Thermal magnetization of the spin-½ anisotropic XY ferromagnet in a field on the square lattice with two types of bond at T = 12

The infinite square lattice has sites A and B in each cell (x,y). With a bare letter meaning cell 0, the bonds of type 1 are the translates of A–A(0,1), A–B and A–B(−1,0); those of type 2 are the translates of B–B(0,1). Each site has Pauli matrices X, Y, Z, and H is the sum of −2 XᵢXⱼ − YᵢYⱼ over bonds of type 1, −(1/2) XᵢXⱼ − (1/4) YᵢYⱼ over bonds of type 2 and −3 Zᵢ over sites. Bound ⟨Z₁⟩, where spin 1 is on A, in any equilibrium state at temperature T = 12 that has all of H's symmetries.

Bounds are rounded outwards (lower ones down, upper ones up), unless marked "about". Gaps come from the printed numbers.

In equilibrium no local operator a can lower the free energy, which gives the energy–entropy balance ⟨a†[H,a]⟩/T ≥ ⟨a†a⟩ ln(⟨a†a⟩/⟨aa†⟩). The right side is convex, and so at least its tangent (1 + t)⟨a†a⟩ − c⟨aa†⟩ whenever c ≥ eᵗ.

Number the nearby sites 2 = A(0,1), 3 = A(0,−1), 4 = B, 5 = B(−1,0), 6 = A(0,2), 7 = B(0,1), 8 = B(−1,1). Then [H, X₁] = 2iZ₁Y₂ + 2iZ₁Y₃ + 2iZ₁Y₄ + 2iZ₁Y₅ − 6iY₁ and [H, Z₁] = 4iY₁X₂ + 4iY₁X₃ − 2iX₁Y₂ − 2iX₁Y₃ + 4iY₁X₄ − 2iX₁Y₄ + 4iY₁X₅ − 2iX₁Y₅, and so on. Symmetry, with complex conjugation, reduces the averages needed below to m₁ = ⟨Z₁⟩, m₂ = ⟨X₁X₂⟩, m₃ = ⟨Y₁Y₂⟩, m₄ = ⟨Y₁Y₄⟩, m₅ = ⟨X₁X₄⟩, m₆ = ⟨Z₁Z₂⟩, m₇ = ⟨Z₁Y₂Y₃⟩, m₈ = ⟨Z₁Y₂Y₄⟩, m₉ = ⟨Z₁X₂X₃⟩ and m₁₀ = ⟨Z₁X₂X₄⟩. Each inequality is scaled to whole numbers.

For a lower bound:
a = X₂ + iY₂ has ⟨a†a⟩ = 2 − 2m₁, ⟨aa†⟩ = 2 + 2m₁ and ⟨a†[H,a]⟩ = −12 + 12m₁ + 8m₂ + 4m₃ + 4m₄ + 8m₅, and with t = 1/4, c = 9/7 gives −39 + 255m₁ + 28m₂ + 14m₃ + 14m₄ + 28m₅ ≥ 0.
As no m exceeds 1 in size, m₁ ≥ −3/17, about −0.176.

For an upper bound:
a = X₂ − iY₂ + X₁ − iY₁ has ⟨a†a⟩ = 4 + 4m₁ + 2m₂ + 2m₃, ⟨aa†⟩ = 4 − 4m₁ + 2m₂ + 2m₃ and ⟨a†[H,a]⟩ = 24 + 12m₁ + 28m₂ + 20m₃ + 8m₄ + 16m₅ − 12m₆ − 4m₇ − 8m₈ − 8m₉ − 16m₁₀, and with t = 1, c = 11/4 gives 30 − 108m₁ + 23m₂ + 19m₃ + 4m₄ + 8m₅ − 6m₆ − 2m₇ − 4m₈ − 4m₉ − 8m₁₀ ≥ 0.
a = X₂ − iY₂ − X₁ + iY₁ has ⟨a†a⟩ = 4 + 4m₁ − 2m₂ − 2m₃, ⟨aa†⟩ = 4 − 4m₁ − 2m₂ − 2m₃ and ⟨a†[H,a]⟩ = 24 + 36m₁ + 4m₂ − 4m₃ + 8m₄ + 16m₅ + 12m₆ + 4m₇ + 8m₈ + 8m₉ + 16m₁₀, and with t = 3/2, c = 9/2 gives 30 − 75m₁ − 11m₂ − 13m₃ + 2m₄ + 4m₅ + 3m₆ + m₇ + 2m₈ + 2m₉ + 4m₁₀ ≥ 0.
Added with weights 1, 2, these make 90 − 258m₁ + m₂ − 7m₃ + 8m₄ + 16m₅ ≥ 0. As no m exceeds 1 in size, m₁ ≤ 61/129, about 0.473.

Imposing this for every a on k connected sites, at 12 equally spaced t up to ±1.1, with stationarity and positive density matrices on k + 1 sites, is a semidefinite program. Gaps are relative to the last interval's midpoint, 0.229.
k | shapes of k sites | unknown averages | m₁ ≥ | m₁ ≤ | gap | time
1 | 2 | 11 | −0.135 | 0.441 | 252% | 0.2 s
2 | 3 | 60 | 0.150 | 0.303 | 67% | 0.6 s
3 | 6 | 443 | 0.176 | 0.282 | 46% | 18 s

At k = 3, the range is [−0.990, 0.990] without the balance inequalities, [0.176, 0.523] with only the negative t, [0.151, 0.282] with only the positive t, and [0.171, 0.285] with four t up to ±0.9. Leaving out stationarity gives [0.173, 0.285]. At other temperatures, with the t spaced to suit, it is [0.058, 0.066] at T = 48, [0.108, 0.136] at T = 24, [0.203, 0.521] at T = 6 and [0.130, 0.753] at T = 3.